Relaxation rate of a birth–death process with saturating self-activation

A count n = 0, 1, 2, … rises by one at rate b(n) = 2 + 4n/(n + 6) (inflow + saturating self-activation) and falls by one at rate d(n) = n (decay). Bound the generator's gap Δ, with no cut-off on n.

Bounds are rounded outwards (lower ones down, upper ones up), and the constant B in Hardy's inequality is rounded up. Percentages come from the printed bounds.

For any observable f, the differences f(n+1) − f(n) decay under a tridiagonal matrix whose row n is −d(n), a(n) = b(n) + d(n+1), −b(n+1). Constants drop out, so its lowest level is Δ. A positive trial vector with successive ratios v(n) gives Chen's Barta-type bound Δ ≥ inf κ(n), κ = a(n) − d(n)/v(n−1) − b(n+1)v(n).
With v = 1, κ = (n² + 13n + 18)/[(n + 6)(n + 7)], and runs 3/7, 4/7, 2/3, 11/15, 43/55, 9/11, …. Its least value is at n = 0, so Δ ≥ 3/7.

From π(n+1)/π(n) = b(n)/d(n+1), the equilibrium π runs 0.072, 0.144, 0.185, 0.185, 0.154, 0.111, 0.071, 0.040, 0.021, 0.010, 0.0044, …, with median 3. Hardy's inequality gives Δ ≥ 1/(4B), where B is the largest product of a tail's probability and the resistance Σ1/(πb) between it and the median. From the unrounded π, the largest on each side are 0.2158 × 4.505 for n ≤ 1 and 0.2601 × 3.424 for n ≥ 5. So Δ ≥ 1/(4 × 0.973) ≥ 0.256.

To force κ ≥ x, take p(n) = b(n+1)v(n) from the pivots p(n) = a(n) − x − b(n)d(n)/p(n−1):
n | b | d | a | p at x = 0.71, rounded down | at 0.73, up
0 | 2 | 0 | 3 | 2.29 | 2.27
1 | 18/7 | 1 | 32/7 | 2.73 | 2.71
2 | 3 | 2 | 6 | 3.09 | 3.06
3 | 10/3 | 3 | 22/3 | 3.38 | 3.34
4 | 3.6 | 4 | 8.6 | 3.62 | 3.56
5 | 42/11 | 5 | 108/11 | 3.83 | 3.73
6 | 4 | 6 | 11 | 4.02 | 3.84
7 | 54/13 | 7 | 158/13 | 4.21 | 3.86
8 | 30/7 | 8 | 93/7 | 4.43 | 3.68
9 | 4.4 | 9 | 14.4 | – | 2.91
10 | 4.5 | 10 | 15.5 | – | −0.693
As p(8) ≥ b(9), continue with v = 1. Then κ(9 + j) − 0.71 ≥ (29j² + 899j + 4560)/[100(j + 15)(j + 16)] ≥ 0, so Δ ≥ 0.71. The pivot −0.693 shows that a finite block has a level at or below 0.73, so Δ ≤ 0.73.

The same two tests, with x optimized:
pivots kept | tail v | Δ ≥ | Δ ≤ | width over the best upper bound | seconds
3 | 1 | 0.598 | 1.51 | 127% | 0.1
5 | 1 | 0.675 | 1.04 | 51% | 0.09
8 | 1 | 0.7126 | 0.783 | 9.8% | 0.09
10 | 1 | 0.7174 | 0.736 | 2.6% | 0.1
13 | 1 | 0.718495 | 0.7199 | 0.20% | 0.1
15 | 1 | 0.718544 | 0.71872 | 0.024% | 0.1
18 | 1 | 0.718549 | 0.718555 | <0.001% | 0.1

So 0.718549 ≤ Δ ≤ 0.718555, a width of under 0.001% of the upper bound. Hardy reaches 36% of that bound, and v = 1 reaches 60%. The test function n has ⟨b⟩/Var n ≈ 3.28/4.52, about 1.01 times that bound (uncertified).